Four spin-½ electrons on Haldane's sphere at 2l = 5 with V₀, V₁, V₂ and V₃ repulsion, total spin 0

N = 4 spin-½ electrons share the 6 orbitals of one Landau level on a sphere, a finite shell with l = 5/2. That is the value 2l = (3/2) N − 1 of the singlet ν = 2/3 state. With n_m the number of pairs of angular momentum 2l − m (spin triplets for odd m, singlets otherwise), and Haldane's pseudopotentials V_m as coefficients,
H = n₀ + 0.6 n₁ + 0.4 n₂ + 0.2 n₃.
Bound the lowest energy E with total spin S = 0.

Bounds are rounded outwards (lower ones down, upper ones up), and the certificate's constant down. Gaps come from the printed numbers.

The 6 numbers n_m ≥ 0 sum to 6, of which S(S + 1)/2 + 3N(N − 2)/8 = 3 are triplets. Spread evenly over the pair states they give 3.251, the mean energy of all 105 states with S = S_z = 0. The best S = 0 vector in 29 occupation states (20 ms) gives E ≤ 2.215. Gaps to the upper bound are given as shares of the 1.036 gained below that mean.

Minimizing ⟨H⟩ over mean n_m, under conditions that every state obeys, bounds E from below. The rank-k density multipole has the square G_k = 4 + 2 Σ R_k(m) n_m ≥ 0, where the 6j symbol in R_k(m) = 6(−1)^m{5/2 5/2 5−m; 5/2 5/2 k} makes it a polynomial in x = (5 − m)(6 − m)/17.5 − 1: R₁ = x, R₂ = (105 x² + 6 x − 35)/64. The spin density gives G′_k = 12 + 2 (Σ_triplet − 3 Σ_singlet) R_k n_m ≥ 0.
With G₁ alone, the minimum 1.942 has n₀ = 1/7, n₁ = 3 and n₄ = 20/7, where R₁ ≈ 0.714, 0.143, −0.886 and G₁ = 0.
With G₁, …, G₃ alone, the minimum 1.962 has n₁ = 230/77, n₂ = 23/55, n₃ = 1/77 and n₄ = 142/55, where R₃ ≈ −0.452, 0.376, 0.414, −0.314 and G₁ = G₃ = 0.
Each row gives the bound, and the multipole that its minimum violates most (relative to its constant term), both from unrounded n_m.
conditions | E ≥ | gap | worst multipole | time
G_k, k ≤ 1 | 1.942 | 26% | G′₂ = −2.6 | <1 ms
G_k, k ≤ 2 | 1.942 | 26% | G′₂ = −2.6 | <1 ms
G_k, k ≤ 3 | 1.962 | 24% | G′₂ = −0.12 | <1 ms
all G_k, G′_k | 1.963 | 24% | all ≥ 0 | <1 ms

A rounded certificate for the full linear program subtracts
0.272 G₁ + 0.012 G₃ + 0.011 G′₂ + 0.011 (triplets − 3)
from H, leaving the constant −1.2350 and pair energies ≥ 0.5327. So E ≥ 6·0.5327 − 1.2350 ≥ 1.961. The best trial state's excess of 0.254 over that sits, by unrounded values, in G′₂ (62%), G₃ (26%) and n₀ (9%), with the other 3% in smaller terms. The unrounded certificate, which isn't printed, proves the stronger 1.963.

For cubic O, O†O + OO† has no three-body part, so it constrains the n_m too. Its positivity for O = a†a†a† (T1: 10 blocks up to 2×2, 20 ms) leaves the bound as it is. Adding O = a†a†a (T2: 15 blocks up to 6×6, 30 ms) gives 2.043 (gap 17%). In all, 2.043 ≤ E ≤ 2.215, with the lower bound from the run with T2, whose own certificate isn't printed.

The mean n_m at each optimum, and the structure factor from all the unrounded n_m (uncertified):
m | x | spread evenly | linear program | + T1, T2 | best trial
0 | 0.71 | 1.57 | 0 | 0.00 | 0.22
1 | 0.14 | 1.80 | 2.98 | 2.49 | 1.25
2 | −0.31 | 1.00 | 0.43 | 1.15 | 2.25
3 | −0.66 | 1.00 | 0.01 | 0.45 | 1.70
4 | −0.89 | 0.43 | 2.57 | 1.85 | 0.52
5 | −1.00 | 0.20 | 0.01 | 0.06 | 0.05
G_k/4 for k = 1, …, 5, linear program: 0, 1.01, 0, 0.67, 1.90.
+ T1, T2: 0.00, 0.80, 0.42, 0.84, 1.59.
Best trial: 0.00, 0.54, 1.40, 0.97, 0.98.

The same conditions, spin by spin:
S | E ≥ | E ≤
0 | 2.043 | 2.215
1 | 2.045 | 2.178
2 | 2.133 | 2.134
No spin is excluded for the ground state. A Zeeman term −B S_z forces S = 2 when B > 0.089.